A parabolic quantum dot with Rashba coupling in a magnetic field

An electron in the continuum plane has H = ½π² + 1.125r² + (σ_xπ_y − σ_yπ_x) + ½σ_z, with π = p + 2(−y, x) for a field B = 4, Pauli matrices σ and ħ = m = e = 1. Enclose E, the second level with J = L_z + σ_z/2 = 1/2.

Bounds, including intermediate ones, are rounded outwards (lower ones down, upper ones up). Relative gaps and percentages come from the printed numbers.

The Fock–Darwin frequencies are Ω = √(2.25 + 4) = 2.5 and Ω ± B/2 = 4.5 and 0.5. With n₊ and n₋ circular quanta, L_z = n₊ − n₋ and the energy is 2.5 + 4.5n₊ + ½n₋ + ½σ_z. The coupling raises n₊ while turning ↑ to ↓, with the squared element (1·4.5)²(n₊ + 1)/2.5 = 8.1(n₊ + 1), and raises n₋ while turning ↓ to ↑, with 0.1(n₋ + 1). The sector is a chain with energies aᵢ and bonds bᵢ from i to i + 1:
i | n₊, n₋, spin | aᵢ | bᵢ²
0 | 0, 0, ↑ | 3 | 8.1
1 | 1, 0, ↓ | 6.5 | 0.1
2 | 1, 1, ↑ | 8 | 16.2
3 | 2, 1, ↓ | 11.5 | 0.2
4 | 2, 2, ↑ | 13 | 24.3
5 | 3, 2, ↓ | 16.5 | 0.3
6 | 3, 3, ↑ | 18 | 32.4
7 | 4, 3, ↓ | 21.5 | 0.4

Cutting the chain gives upper bounds. For lower bounds, Cauchy–Schwarz trades each bond b of the tail for shifts −w and −b²/w of its two sites. If the tail then stays above ε, there are at most as many levels below ε as negative pivots dᵢ = aᵢ − ε − bᵢ²/dᵢ₊₁.

Keep 3 sites, with w alternating between 2.7 and 0.04 from b₂ on. Site 3 becomes 11.5 − 0.04 − 16.2/2.7 ≥ 5.4, and site 4 becomes 13 − 2.7 − 0.2/0.04 ≥ 5.3. Every two sites these rise by 2.0 and 2.5. At ε = 5.2:
  d₂ = 2.8 − 2.7 ≈ 0.100
  d₁ = 1.3 − 0.1/0.100 ≈ 0.300
  d₀ = −2.2 − 8.1/0.300 ≈ −29
With one negative pivot, E ≥ 5.2. The plain cut at ε = 7.8 has
  d₂ = 0.2
  d₁ = −1.3 − 0.1/0.200 ≈ −1.80
  d₀ = −4.8 + 8.1/1.80 ≈ −0.30
With two negative pivots, E ≤ 7.8.

Keep 6 sites, with w alternating between 0.029 and 2.1 from b₅ on. Site 6 becomes 18 − 2.1 − 0.3/0.029 ≥ 5.555172, and site 7 becomes 21.5 − 0.029 − 32.4/2.1 ≥ 6.042428. Every two sites these rise by 1.6 and 1.1. At ε = 5.335029:
  d₅ = 11.164971 − 0.029 ≈ 11.135971
  d₄ = 7.664971 − 24.3/11.135971 ≈ 5.482853248
  d₃ = 6.164971 − 0.2/5.482853248 ≈ 6.1284936421
  d₂ = 2.664971 − 16.2/6.1284936421 ≈ 0.0215808056
  d₁ = 1.164971 − 0.1/0.0215808056 ≈ −3.4687763
  d₀ = −2.335029 + 8.1/3.4687763 ≈ 0.000088
With one negative pivot, E ≥ 5.335029. The plain cut at ε = 5.335041 has
  d₅ = 11.164959
  d₄ = 7.664959 − 24.3/11.164959 ≈ 5.488506762
  d₃ = 6.164959 − 0.2/5.488506762 ≈ 6.1285192162
  d₂ = 2.664959 − 16.2/6.1285192162 ≈ 0.0215798364
  d₁ = 1.164959 − 0.1/0.0215798364 ≈ −3.4689964
  d₀ = −2.335041 + 8.1/3.4689964 ≈ −0.000072
With two negative pivots, E ≤ 5.335041.

In exact arithmetic, with gaps relative to the oscillator energy 2.5:
sites | first w | lower | upper | relative gap | seconds
2 | 0.53 | 5.0 | 8.1 | 1.2 | 0.03
3 | 2.7 | 5.2 | 7.8 | 1.0 | 0.04
4 | 0.037 | 5.334 | 5.346 | 0.0048 | 0.04
5 | 2.2 | 5.3349 | 5.3382 | 0.0013 | 0.04
6 | 0.029 | 5.335029 | 5.335041 | 4.8e-6 | 0.04
8 | 0.026 | 5.3350297536 | 5.3350297570 | 1.4e-9 | 0.04

The eigenstate's weights on sites 0 to 5 are about 0.0048, 0.0032, 0.6914, 0.2982, 0.0020 and 3.9e-4 (uncertified). They give ⟨σ_z⟩ ≈ 0.396. Second-order perturbation theory from site 1 gives 6.5 + 8.1/3.5 − 0.1/1.5 ≈ 8.748, which is above the best upper bound by 137% of 2.5.

The lowest level at six values of J:
J | without the coupling | lower | upper
3/2 | 7.5 | 4.85557 | 4.85558
1/2 | 3 | 1.40418 | 1.40419
−1/2 | 2 | 1.66834 | 1.66835
−3/2 | 2.5 | 2.05175 | 2.05176
−5/2 | 3 | 2.46125 | 2.46126
−7/2 | 3.5 | 2.88441 | 2.88442
Of these, J = 1/2 is the lowest.